A sum of squares for the transverse-field Ising model on a graph of five sites and five bonds

Each site has a spin ½ with Pauli matrices X, Y, Z, and a string is a product of these. Enclose the lowest eigenvalue E₀ of
  (a) H = Z₁Z₂ + Z₁Z₃ + 2Z₂Z₄ + 2Z₃Z₄ + Z₄Z₅ − 3X₁ − X₂ − X₃ − X₄ − X₅
  (b) H = Z₁Z₂ + Z₁Z₃ + Z₂Z₄ + Z₃Z₄ + 3Z₄Z₅ − 2X₁ − 2X₂ − 2X₃ − 4X₄ − 2X₅

Bounds are rounded outwards (lower ones down, upper ones up). Unless stated otherwise, percentages come from the rounded numbers as printed.

(a) Giving each term its own lowest eigenvalue, E₀ ≥ −14. The aim is to write the energy as a constant plus squares A†A, whose means cannot be negative. H is unchanged by the site permutation (2 3). Average the ground state over the group that this generates, and write ≃ between operators that then have equal means. Then H ≃ 2Z₁Z₂ + 4Z₂Z₄ + Z₄Z₅ − 3X₁ − 2X₂ − X₄ − X₅. In A†A, two strings with real coefficients leave a cross term only if they commute, and a relative factor i reverses that. Take
  A₁ = 1 − 2X₄ + iY₂Z₄ + 2iZ₃Y₄
    A₁†A₁ = 10 − 4X₄ − 4Y₂Y₄ + 8Z₃Z₄ ≃ 10 − 4X₄ − 4Y₂Y₄ + 8Z₂Z₄
  A₂ = 4 + 2Z₁Z₃ − 3X₁
    A₂² = 29 + 16Z₁Z₃ − 24X₁ ≃ 29 + 16Z₁Z₂ − 24X₁
  A₃ = 2Z₄Z₅ + 2X₅ − 3iZ₄Y₅
    A₃†A₃ = 17 − 12X₅ + 12Z₄Z₅
  A₄ = 6Z₂ + 5Z₄ − 3iY₂ − iY₄
    A₄†A₄ = 71 + 60Z₂Z₄ − 36X₂ − 10X₄ + 6Y₂Y₄
Let W = 6A₁†A₁ + 9A₂² + 6A₃†A₃ + 4A₄†A₄, and compare it with the energy term by term:
operator | coefficient in W | in 72H
Z₁Z₂ | 9·16 = 144 | 144
Z₂Z₄ | 6·8 + 4·60 = 288 | 288
Z₄Z₅ | 6·12 = 72 | 72
X₁ | 9·(−24) = −216 | −216
X₂ | 4·(−36) = −144 | −144
X₄ | 6·(−4) + 4·(−10) = −64 | −72
X₅ | 6·(−12) = −72 | −72
Y₂Y₄ | 6·(−4) + 4·6 = 0 | 0
1 | 6·10 + 9·29 + 6·17 + 4·71 = 707 | 0
So 72H ≃ W − 707 − 8X₄. As ⟨W⟩ ≥ 0 and no string's mean exceeds 1 in size, E₀ ≥ (−707 − 8)/72 = −715/72 ≥ −9.9306.

For an upper bound, take these blocks side by side (unnormalized, with Z = 1 on ↑):
  2|↑⟩ + |↓⟩ on site 1, with ⟨X₁⟩ = 4/5, ⟨Z₁⟩ = 3/5
  |↑⟩ + 5|↓⟩ on site 2, with ⟨X₂⟩ = 5/13, ⟨Z₂⟩ = −12/13
  |↑⟩ + 5|↓⟩ on site 3, with ⟨X₃⟩ = 5/13, ⟨Z₃⟩ = −12/13
  7|↑⟩ + |↓⟩ on site 4, with ⟨X₄⟩ = 7/25, ⟨Z₄⟩ = 24/25
  |↑⟩ + 2|↓⟩ on site 5, with ⟨X₅⟩ = 4/5, ⟨Z₅⟩ = −3/5
A term's mean is the product of its parts' means in the blocks. This gives ⟨H⟩ = (3/5)·(−12/13) + (3/5)·(−12/13) + 2·(−12/13)·(24/25) + 2·(−12/13)·(24/25) + (24/25)·(−3/5) − 3·(4/5) − 5/13 − 5/13 − 7/25 − 4/5 ≤ −9.4775.

Hence −9.9306 ≤ E₀ ≤ −9.4775, a gap of 4.8% of the trial energy's depth below the spectrum's mean (at 0). Numerically (uncertified) E₀ ≈ −9.6483, so the lower bound has 62% of the slack. Of the unrounded lower bound's slack in the ground state, in shares rounded to add up, the squares in turn hold 22%, 33%, 7%, 12%, and the leftover terms 26%.

(b) Term by term, E₀ ≥ −19. Average as before. Then H ≃ 2Z₁Z₂ + 2Z₂Z₄ + 3Z₄Z₅ − 2X₁ − 4X₂ − 4X₄ − 2X₅. Take
  A₁ = 2 + 5Z₄Z₅ − iZ₂Y₄ − iZ₃Y₄ − 4iZ₄Y₅
    A₁†A₁ = 47 + 20Z₄Z₅ − 10Z₂X₄Z₅ − 10Z₃X₄Z₅ − 40X₅ + 2Z₂Z₃ ≃ 47 + 20Z₄Z₅ − 20Z₂X₄Z₅ − 40X₅ + 2Z₂Z₃
  A₂ = 4 + 2Z₄Z₅ − 4X₄ + iZ₂Y₄ + iZ₃Y₄
    A₂†A₂ = 38 + 16Z₄Z₅ − 32X₄ + 4Z₂X₄Z₅ + 4Z₃X₄Z₅ + 8Z₂Z₄ + 8Z₃Z₄ + 2Z₂Z₃ ≃ 38 + 16Z₄Z₅ − 32X₄ + 8Z₂X₄Z₅ + 16Z₂Z₄ + 2Z₂Z₃
  A₃ = 9 + 3Z₁Z₃ − 8X₃ − Z₂Z₃
    A₃² = 155 + 54Z₁Z₃ − 144X₃ − 18Z₂Z₃ − 6Z₁Z₂ ≃ 155 + 48Z₁Z₂ − 144X₂ − 18Z₂Z₃
  A₄ = 4Z₁ + Z₂ + Z₃ − 4iY₁
    A₄†A₄ = 34 + 8Z₁Z₂ + 8Z₁Z₃ − 32X₁ + 2Z₂Z₃ ≃ 34 + 16Z₁Z₂ − 32X₁ + 2Z₂Z₃
Let W = 2A₁†A₁ + 5A₂†A₂ + A₃² + 2A₄†A₄:
operator | in W | in 40H
Z₁Z₂ | 48 + 2·16 = 80 | 80
Z₂Z₄ | 5·16 = 80 | 80
Z₄Z₅ | 2·20 + 5·16 = 120 | 120
X₁ | 2·(−32) = −64 | −80
X₂ | −144 | −160
X₄ | 5·(−32) = −160 | −160
X₅ | 2·(−40) = −80 | −80
Z₂X₄Z₅ | 2·(−20) + 5·8 = 0 | 0
Z₂Z₃ | 2·2 + 5·2 − 18 + 2·2 = 0 | 0
1 | 2·47 + 5·38 + 155 + 2·34 = 507 | 0
So 40H ≃ W − 507 − 16X₁ − 16X₂. Thus E₀ ≥ (−507 − 16 − 16)/40 = −13.475.

For an upper bound, start from the state with X₁ = X₂ = X₃ = X₄ = X₅ = 1. With c = cos θ and s = sin θ, U = exp(iθG/2) has U†PU = cP + i·sPG if P anticommutes with G. Apply U in turn for
  G = Z₄Y₅, c₁ = 15/17, s₁ = −8/17
  G = Y₁Z₂, c₂ = 24/25, s₂ = −7/25
  G = Z₁Y₃, c₃ = 24/25, s₃ = −7/25
Only products of the fixed strings have nonzero means in the starting state, so ⟨Z₁Z₂⟩ = s₂ = −7/25, ⟨Z₁Z₃⟩ = s₃ = −7/25, ⟨Z₂Z₄⟩ = ⟨Z₃Z₄⟩ = 0, ⟨Z₄Z₅⟩ = s₁ = −8/17, ⟨X₁⟩ = c₂c₃ = 576/625, ⟨X₂⟩ = c₂ = 24/25, ⟨X₃⟩ = c₃ = 24/25, ⟨X₄⟩ = ⟨X₅⟩ = c₁ = 15/17. This gives ⟨H⟩ = −7/25 − 7/25 + 3·(−8/17) − 2·(576/625) − 2·(24/25) − 2·(24/25) − 4·(15/17) − 2·(15/17) ≤ −12.9490.

Hence −13.475 ≤ E₀ ≤ −12.9490, a gap of 4.1% of the trial energy's depth below the spectrum's mean (at 0). Numerically E₀ ≈ −13.1949, so the lower bound has 53% of the slack. The squares hold 22%, 19%, 36%, 3%, and the leftover terms 20%.